Rydberg blockade on a 10-site fragment of the face-centred cubic lattice, at detuning Δ = 3

Among 10 atoms, the blockaded pairs are 1–4, 1–5, 2–4, 2–8, 3–5, 3–10, 4–6, 4–8, 4–9, 5–7, 5–9, 5–10, 6–8, 7–10. No such pair may be doubly excited. In units of half the Rabi frequency, H = −Σ σˣᵢ − Δk on the allowed configurations, where k counts excited atoms and Δ = 3. Bound the lowest energy E₀.

Bounds, including those on Hψ/ψ, ⟨k⟩ and the cliques' levels, are rounded outwards (lower ones down, upper ones up). Widths come from the printed bounds.

Keeping the blockade only inside the cliques {1}, {2}, {3,5,10}, {4,6,8}, {7}, {9} enlarges the space, which can only lower the energy. Each clique is then a superatom whose drive grows as √size, with lowest level −(3 + √(9 + 4×3))/2 > −3.792 and −(3 + √(9 + 4×1))/2 > −3.303, so E₀ ≥ −2×3.792 − 4×3.303 = −20.796.

Off-diagonal elements are ≤ 0, so E₀ ≥ min Hψ/ψ for any ψ > 0 (Barta). The N(k) configurations with k excitations leave at most F(k) atoms free to be excited. Take ψ = 2.08ᵏ. Then Hψ/ψ (last column) is lowest for an excited set that leaves the most free:
k | N | such a set | its free atoms | F | −k/2.08 − 3k − 2.08F ≥
0 | 1 | {} | {1…10} | 10 | −20.8
1 | 10 | {1} | {2,3,6…10} | 7 | −18.05
2 | 31 | {1,9} | {2,3,6,7,8,10} | 6 | −19.45
3 | 36 | {1,2,6} | {3,7,9,10} | 4 | −18.77
4 | 24 | {1,2,6,9} | {3,7,10} | 3 | −20.17
5 | 8 | {1,2,3,6,7} | {9} | 1 | −19.49
6 | 1 | {1,2,3,6,7,9} | {} | 0 | −20.89
So this ψ gives E₀ ≥ −20.89. From above, ψ = 4ᵏ weights the rows by N×16ᵏ, mostly k = 4 (5.8%), k = 5 (31.2%) and k = 6 (62.4%). The unrounded weights give ⟨k⟩ ≥ 5.553, so E₀ ≤ −(3 + 2/4)⟨k⟩ ≤ −19.43.

Now let ψ be any function of k. Barta gives E₀ ≥ −20.13 if every ratio r(k) = ψ(k+1)/ψ(k) has F(k)r(k) ≤ 20.13 − 3k − k/r(k−1). Rounding each down:
  r(0) = 20.13/10 → 2.013
  r(1) = (20.13 − 3 − 1/2.013)/7 → 2.376
  r(2) = (20.13 − 6 − 2/2.376)/6 → 2.214
  r(3) = (20.13 − 9 − 3/2.214)/4 → 2.443
  r(4) = (20.13 − 12 − 4/2.443)/3 → 2.164
  r(5) = (20.13 − 15 − 5/2.164)/1 → 2.819
and finally 20.13 − 18 − 6/2.819 ≈ 0.0016 ≥ 0. This is a tridiagonal eigenproblem with squared off-diagonals (k+1)F(k) = 10, 14, 18, 16, 15, 6. Rayleigh's upper bound replaces F(k) by its mean (k+1)N(k+1)/N(k), giving 10, 2²×31/10 ≈ 12.4, 3²×36/31 ≈ 10.5, 4²×24/36 ≈ 10.7, 5²×8/24 ≈ 8.33, 6²×1/8 ≈ 4.50.

Or each excited atom brings its own factor:
atoms | neighbours | factor | true occupation ≈
1, 9 | 1: {4,5} | 3.18 | 0.92
2, 3, 6, 7 | 2: {4,8} | 3.17 | 0.91
8, 10 | 8: {2,4,6} | 0.28 | 0.001
4, 5 | 4: {1,2,6,8,9} | 0.14 | <0.0001
Of the 111 configurations, none is worse than the first of these three:
  {4,5} excited, none free: −6 − 2/0.14 ≥ −20.286
  {1,2,3,6,7,9} excited, none free: −18 − 2/3.18 − 4/3.17 ≥ −19.891
  none excited, all free: −2×3.18 − 4×3.17 − 2×0.14 − 2×0.28 ≥ −19.880
So E₀ ≥ −20.286, against −20.89 with one factor.

Barta's and Rayleigh's bounds, each optimized separately, with parameters counted after symmetry and widths relative to the 1.820754 that driving provably gains below −18:
  ψ(k), from the two tridiagonal eigenvalues (6 parameters): [−20.1290, −19.4404], 38%
  a factor per excited atom (4 parameters): [−19.8897, −19.8206], 3.8%
  × a function of k (9 parameters): [−19.8422, −19.8206], 1.2%
  × a factor per free atom (12 parameters): [−19.820801, −19.820754], 0.0026%
  × second-neighbour pair factors (15 parameters): [−19.820777, −19.820754], 0.0013%
  eigenvector (all 111 configurations): [−19.820755, −19.820754]

Eigenvectors also give E₀ ≥ −18.4568 at Δ = 2.75 and −21.2013 at 3.25. By concavity in Δ, the ground state's ⟨k⟩ lies between 4(19.820754 − 18.4568) = 5.455816 and 4(21.2013 − 19.820754) = 5.522184. So a measurement finds the one maximum independent set with probability ≥ ⟨k⟩ − 5 ≥ 0.455816 (numerically 0.59).